A ladder of bounds on the lowest ¹Σ⁺, ³Σ⁺ and ³Π levels of BHe₂⁷⁺ (line with spacings R and 2R, R = 0.8 bohr)

Two electrons move in the continuum around fixed nuclei: He(1), B and He(2) lie on a line in that order, with spacings R and 2R, where R = 0.8. In atomic units Ĥ = h₁ + h₂ + 1/r₁₂, with h = −∇²/2 − 2/r_He(1) − 5/r_B − 2/r_He(2). Energies omit the nuclear repulsion, 10/0.8 + 10/1.6 + 4/2.4 ≈ 20.417. The point group is C∞v, of whose rotations about the z axis only multiples of 45° are used to sort the states. In each of the sectors ¹Σ⁺ (totally symmetric), ³Σ⁺ and ³Π (transforming like x), the levels are E₀ ≤ E₁ ≤ …, with each multiplet counted once. Enclose E₀.

Bounds are rounded outwards (lower ones and ρ down, upper ones up). Percentage gaps come from the printed numbers.

The simplest bound unites the centres. With the hydrogen-like g_A = −∇²/2 − 9/r_A, h = (2/9)g_He(1) + (5/9)g_B + (2/9)g_He(2), so dropping the repulsion and filling each g's shells gives at least −81 for singlets (1s²) and −50.625 for triplets (1s 2s). The states of h below −2.88 are counted by the eigenvalues above 1 of its Birman–Schwinger kernel. Expanding that in 1518 Sturmians, with a bound on the rest, shows that eigenvalue number 16 is at most 0.96, so there are only 15: 7×σ + 3×π + δ. Gaussian orbitals |i⟩ approximate those, and 3×π + 6×σ + δ more, marked °, allow for correlation. Bounds on their residuals prove h ≥ Σ eᵢ|i⟩⟨i| − 2.88(1 − P), where P projects on all 29. These are the main ones used below, with their radius about the centre of charge, their mean inverse distance from each kind of centre (which shows where they sit) and their e:

orbital | √⟨r²⟩ | ⟨1/r_He(1)⟩ | ⟨1/r_B⟩ | ⟨1/r_He(2)⟩ | e
1σ | 0.400 | 1.29 | 4.98 | 0.62 | −16.281
2σ | 1.02 | 2.49 | 1.52 | 0.49 | −7.983
3σ | 1.20 | 0.64 | 1.12 | 1.45 | −6.484
1π | 0.962 | 1.03 | 1.42 | 0.57 | −6.186
4σ | 1.4 | 0.67 | 1.02 | 1.44 | −5.024
2π | 1.5 | 0.75 | 0.78 | 0.70 | −3.944
5σ | 1.6 | 1.00 | 0.96 | 0.65 | −3.891
3π | 2.0 | 0.64 | 0.77 | 0.46 | −3.321
4π° | 1.4 | 1.46 | 1.06 | 0.55 | −2.263

¹Σ⁺ has 13·14/2 (σ⊗σ) + 6·7/2 (π⊗π) + 2·3/2 (δ⊗δ) = 115 configurations. ³Σ⁺ has 13·12/2 (σ⊗σ) + 6·5/2 (π⊗π) + 2·1/2 (δ⊗δ) = 94 configurations. ³Π has 13·6 (σ⊗π) + 6·2 (π⊗δ) = 90 configurations. Without repulsion a configuration has its bare energy, the sum of its e. A state with an electron outside P is only known to lie above −16.281 − 2.88 = −19.161, a ceiling on every bound from these orbitals. Bazley's projection restores part of the repulsion: by Cauchy–Schwarz, 1/r₁₂ is at least the operator that is (Q r₁₂ Q)⁻¹ on a set Q of configurations and 0 elsewhere, so that replacement lowers every level.

Alone in Q, a configuration is lifted by 1/⟨r₁₂⟩, which is less than its true ⟨1/r₁₂⟩, while the others stay at their bare energies. The lowest few are:

sector | configuration | bare | ⟨r₁₂⟩ | bare + 1/⟨r₁₂⟩ | ⟨1/r₁₂⟩
¹Σ⁺ | (1σ)² | −16.281 − 16.281 = −32.562 | 0.4399 | −30.29 | 3.11
¹Σ⁺ | 1σ 2σ | −16.281 − 7.983 = −24.264 | 0.8497 | −23.09 | 1.55
¹Σ⁺ | 1σ 3σ | −16.281 − 6.484 = −22.765 | 1.273 | −21.98 | 1.06
¹Σ⁺ | 1σ 4σ | −16.281 − 5.024 = −21.305 | 1.416 | −20.60 | 0.980
³Σ⁺ | 1σ 2σ | −16.281 − 7.983 = −24.264 | 0.9224 | −23.18 | 1.25
³Σ⁺ | 1σ 3σ | −16.281 − 6.484 = −22.765 | 1.290 | −21.99 | 0.909
³Σ⁺ | 1σ 4σ | −16.281 − 5.024 = −21.305 | 1.430 | −20.61 | 0.856
³Σ⁺ | 1σ 5σ | −16.281 − 3.891 = −20.172 | 1.440 | −19.48 | 0.891
³Π | 1σ 1π | −16.281 − 6.186 = −22.467 | 0.9478 | −21.41 | 1.26
³Π | 1σ 2π | −16.281 − 3.944 = −20.225 | 1.504 | −19.56 | 0.770
³Π | 1σ 3π | −16.281 − 3.321 = −19.602 | 1.852 | −19.06 | 0.703
³Π | 1σ 4π° | −16.281 − 2.263 = −18.544 | 1.228 | −17.73 | 1.03

With Q made of all configurations of the lowest orbitals (10 s in all), each sector's first two levels are bounded as follows:

orbitals | size of Q in ¹Σ⁺ | E₀ ≥ | E₁ ≥ | size of Q in ³Σ⁺ | E₀ ≥ | E₁ ≥ | size of Q in ³Π | E₀ ≥ | E₁ ≥
1 | 1 | −30.289 | −24.264 | 0 | −24.264 | −22.765 | 0 | −22.467 | −20.225
2 | 3 | −30.252 | −23.053 | 1 | −23.180 | −22.765 | 0 | −22.467 | −20.225
3 | 6 | −30.215 | −23.052 | 3 | −23.174 | −21.987 | 0 | −22.467 | −20.225
5 | 7 | −30.207 | −23.051 | 3 | −23.174 | −21.987 | 3 | −21.406 | −20.225
8 | 13 | −30.178 | −23.041 | 7 | −23.165 | −21.969 | 8 | −21.400 | −19.602
15 | 35 | −30.153 | −22.994 | 24 | −23.133 | −21.944 | 24 | −21.359 | −19.557
23 | 63 | −30.115 | −22.974 | 47 | −23.122 | −21.932 | 55 | −21.334 | −19.517
29 | 115 | −29.855 | −22.853 | 94 | −23.057 | −21.912 | 90 | −21.279 | −19.506

For a normalized ψ of K symmetrized correlated Gaussians, λ = ⟨Ĥ⟩ is an upper bound and r = (Ĥ − λ)ψ is the residual. If λ < ρ ≤ E₁, then (Ĥ − E₀)(Ĥ − ρ) ≥ 0, which gives Temple's E₀ ≥ λ − ‖r‖²/(ρ − λ). Even with half its kinetic energy, h is certified to stay above −32. So with T the electrons' kinetic energy and any s > 0, Ĥ + c ≥ (T + s)/2 for c = 64 + s/2. Dividing the product by Ĥ + c discounts the residual's short wavelengths, and gives the weighted bound E₀ ≥ λ − μ(ρ + c)/(ρ − λ) for a certified μ ≥ 2⟨r|(T + s)⁻¹|r⟩. Both norms are rounded up far enough to cover the rounding of λ.

¹Σ⁺ has ρ = −22.853, s = 20 and c = 74:

K | λ | ‖r‖² | μ | Temple's bound | weighted bound | seconds
2 | −29.042 | 299 | 1.13 | −77.4 | −38.381 | 0.03
4 | −29.435 | 206 | 0.320 | −60.8 | −31.922 | 0.05
8 | −29.570 | 104 | 0.0751 | −45.1 | −30.142 | 0.1
16 | −29.5996 | 46.9 | 0.0123 | −36.56 | −29.6929 | 0.2
32 | −29.6046 | 21.2 | 0.00138 | −32.75 | −29.6151 | 0.7
64 | −29.605119 | 8.65 | 0.000117 | −30.89 | −29.606006 | 1.9
128 | −29.6051617 | 3.32 | 9.28×10⁻⁶ | −30.097 | −29.6052320 | 6.5

In the last row ρ − λ = 6.7521617, so the weighted bound subtracts 9.28×10⁻⁶·51.147/6.7521617 ≤ 0.0000703.

³Σ⁺ has ρ = −21.912, s = 20 and c = 74:

K | λ | ‖r‖² | μ | Temple's bound | weighted bound | seconds
4 | −22.671 | 143 | 0.361 | −211.1 | −47.446 | 0.05
8 | −22.918 | 103 | 0.181 | −125.4 | −32.290 | 0.1
16 | −23.011 | 56.2 | 0.0444 | −74.2 | −25.116 | 0.3
32 | −23.033 | 30.6 | 0.00885 | −50.4 | −23.445 | 0.7
64 | −23.0370 | 11.4 | 0.00102 | −33.2 | −23.0843 | 2.0
128 | −23.03745 | 5.63 | 0.000106 | −28.04 | −23.04236 | 6.2
256 | −23.037492 | 2.20 | 1.26×10⁻⁵ | −25.00 | −23.038076 | 24

In the last row ρ − λ = 1.125492, so the weighted bound subtracts 1.26×10⁻⁵·52.088/1.125492 ≤ 0.000584.

³Π has ρ = −19.506, s = 20 and c = 74 (its Gaussians also reach ³Φ, which Bazley's bound puts above −19.161):

K | λ | ‖r‖² | μ | Temple's bound | weighted bound | seconds
4 | −21.103 | 125 | 0.239 | −99.4 | −29.259 | 0.09
8 | −21.212 | 73.6 | 0.0602 | −64.4 | −23.135 | 0.2
16 | −21.251 | 31.0 | 0.0149 | −39.1 | −21.717 | 0.4
32 | −21.2586 | 21.4 | 0.00289 | −33.5 | −21.3485 | 1.0
64 | −21.2597 | 10.2 | 0.000549 | −27.08 | −21.2768 | 3.6
128 | −21.25991 | 3.76 | 9.92×10⁻⁵ | −23.41 | −21.26300 | 12
256 | −21.25993 | 3.65 | 6.32×10⁻⁵ | −23.35 | −21.26190 | 26

In the last row ρ − λ = 1.75393, so the weighted bound subtracts 6.32×10⁻⁵·54.494/1.75393 ≤ 0.00197.

Here are the lower bounds together. In brackets is each one's gap to the best upper bound, relative to the ionization energy (the ion's ground energy, from a separate trial function, less this level's upper bound: −16.278 + 29.605 = 13.327 for ¹Σ⁺, −16.278 + 23.037 = 6.759 for ³Σ⁺, −16.278 + 21.259 = 4.981 for ³Π).

method | ¹Σ⁺ | ³Σ⁺ | ³Π
united centres | −81 (386%) | −50.625 (408%) | −50.625 (590%)
bare | −32.562 (22%) | −24.264 (18%) | −22.467 (24%)
Bazley, one configuration | −30.289 (5.1%) | −23.180 (2.1%) | −21.412 (3.1%)
Bazley, 29 orbitals | −29.855 (1.9%) | −23.057 (0.29%) | −21.279 (0.38%)
Temple | −30.097 (3.7%) | −25.00 (29%) | −23.35 (42%)
weighted | −29.6052320 (0.00053%) | −23.038076 (0.0086%) | −21.26190 (0.040%)
E₀ ∈ | [−29.6052320, −29.6051617] | [−23.038076, −23.037492] | [−21.26190, −21.25993]

³Σ⁺ − ¹Σ⁺ is in [6.5670857, 6.5677400], and the first row whose bound on ³Σ⁺ proves that order is "bare". ³Π − ¹Σ⁺ is in [8.3432617, 8.3453020], and the first row whose bound on ³Π proves that order is "bare". Adding at least 20.416 for the centres puts ¹Σ⁺ above −9.190, at least 12.782 above separated ground-state B³⁺ + He²⁺ + He²⁺ (at most −(5 − 5/16)² ≤ −21.972, by a screened 1s² trial function). Adding at least 20.416 for the centres puts ³Σ⁺ above −2.623, at least 11.877 above separated ground-state B⁴⁺ + He⁺ + He²⁺ (−25/2 − 2 = −14.5). The lowest triplet is ³Σ⁺, as the same methods give ³Π ≥ −21.26190 and at least −19.161 in every other sector. The last trial functions have these means, which are not bounds (Σ runs over the electrons, and equivalent centres are averaged):

state | kinetic energy | r₁₂ | 1/r₁₂ | Σ1/r_He(1) | Σ1/r_B | Σ1/r_He(2)
¹Σ⁺ | 21.900 | 0.486 | 2.795 | 2.617 | 9.320 | 1.233
³Σ⁺ | 17.322 | 0.970 | 1.190 | 3.732 | 6.375 | 1.105
³Π | 15.574 | 1.04 | 1.149 | 2.272 | 6.216 | 1.180